First stop band for sound in a laminate of five layers

Longitudinal waves cross an infinite laminate of period 1, obeying −(p u′)′ = λ w u with λ = (2πν)². Its layers have thicknesses d = 0.1, 0.2, 0.45, 0.15 and 0.1, moduli p = 4, 2, 10, 20 and 10, and densities w = 8, 2, 1.5, 8 and 5. Bound the frequencies ν₁ and ν₂ at the edges of the first gap.

Bounds are rounded outwards (lower ones down, upper ones up). Percentages come from the printed numbers, and those after “at least” are rounded down.

The edges are the two lowest antiperiodic eigenvalues λⱼ = 1/xⱼ, and by Hadamard's theorem the period's transfer matrix has (2 + tr T)/4 = Π(1 − λxⱼ). A layer with r = d/p, m = wd and φ² = λrm multiplies (u, pu′) by [[cos φ, r sin φ/φ], [−λm sin φ/φ, cos φ]]. The running product T is a power series with exact rational coefficients, shown here cut short and rounded:

through layer | r | m | T₁₁ | T₁₂ | T₂₁ | T₂₂
1 | 0.025 | 0.8 | 1 − 0.01λ + 1.6667×10⁻⁵λ² | 0.025 − 8.3333×10⁻⁵λ | −0.8λ + 0.0026667λ² | 1 − 0.01λ + 1.6667×10⁻⁵λ²
2 | 0.1 | 0.4 | 1 − 0.11λ + 0.0010833λ² | 0.125 − 0.00225λ | −1.2λ + 0.025333λ² | 1 − 0.04λ + 0.00038333λ²
3 | 0.045 | 0.675 | 1 − 0.17919λ + 0.0042058λ² | 0.17 − 0.0061763λ | −1.875λ + 0.12123λ² | 1 − 0.13956λ + 0.0029752λ²
4 | 0.0075 | 1.2 | 1 − 0.19775λ + 0.0059458λ² | 0.1775 − 0.0079992λ | −3.075λ + 0.34649λ² | 1 − 0.34806λ + 0.011324λ²
5 | 0.01 | 0.5 | 1 − 0.231λ + 0.0099317λ² | 0.1875 − 0.011932λ | −3.575λ + 0.45347λ² | 1 − 0.43931λ + 0.016269λ²

The full, unrounded product has
(2 + tr T)/4 ≈ 1 − 0.167578125 λ + 0.0065501374 λ² − 0.00010217412 λ³ + 8.5132642×10⁻⁷ λ⁴ − 4.4030360×10⁻⁹ λ⁵ + …

The xⱼ are the Green's operator's eigenvalues, all positive, and Newton's identities give its traces sₙ = Σ xⱼⁿ:
s₁ = Σr Σm/4 = 0.1875×3.575/4 = 0.167578125
s₂ ≈ 0.167578125 s₁ − 0.0065501374 × 2 ≈ 0.014982153
s₃ ≈ 0.167578125 s₂ − 0.0065501374 s₁ + 0.00010217412 × 3 ≈ 0.0017195437
s₄ ≈ 0.167578125 s₃ − 0.0065501374 s₂ + 0.00010217412 s₁ − 8.5132642×10⁻⁷ × 4 ≈ 0.00020373959
s₅ ≈ 0.167578125 s₄ − 0.0065501374 s₃ + 0.00010217412 s₂ − 8.5132642×10⁻⁷ s₁ + 4.4030360×10⁻⁹ × 5 ≈ 2.4289191×10⁻⁵

Since x₁ ≤ s₁, ν₁ ≥ 0.388 (Lyapunov, Krein). The ratio sₙ/sₙ₋₁ bounds x₁ from below, being a weighted mean of the xⱼ. Likewise the roots of (s₃ − xs₂)(s₅ − xs₄) = (s₄ − xs₃)² are Ritz values, and bound x₁ and x₂ from below. From these s₂ to s₅, x² − 0.1418556x + 0.002682342 ≈ 0, so x₁ ≥ 0.11938 and x₂ ≥ 0.0224. Each leaves less of s₅ for the other: x₁⁵ + x₂⁵ ≤ s₅, with x₂ ≤ x₁, gives x₁ ≤ 0.11942 and x₂ ≤ 0.0336. The exact traces confirm all four. Without rounding, in terms of ν = 1/(2π√x), and ending at other traces, against a true gap of about 0.5376 (uncertified, from the roots of 2 + tr T):

last trace | ν₁ | ν₂ | share of the gap proved
1 | ≥ 0.388 | ≥ 0.549 | none
2 | [0.454, 0.533] | ≥ 0.550 | 3.16%
3 | [0.4598, 0.4698] | ≥ 0.654 | 34.3%
4 | [0.4604, 0.4615] | [0.762, 1.417] | 55.9%
5 | [0.460563, 0.460617] | [0.888, 1.062] | 79.5%
6 | [0.4605717, 0.4605746] | [0.959, 1.013] | 92.7%
7 | [0.4605723, 0.4605725] | [0.986, 1.002] | 97.7%
8 | [0.4605723, 0.4605724] | [0.9950, 0.9991] | 99.4%
9 | [0.4605723, 0.4605724] | [0.9973, 0.9984] | 99.8%

Nine traces take 34 ms and forbid 0.4605724 < ν < 0.9973, a band 74% as wide as its central frequency. By their upper bounds, the two edges supply at least 71% and 15% of s₁, and 99% and 0.95% of s₃. The travel time is Σ√(rm) ≈ 0.1414 + 0.2000 + 0.1743 + 0.09487 + 0.07071, so Bragg's condition gives ν ≈ 0.734, inside the gap.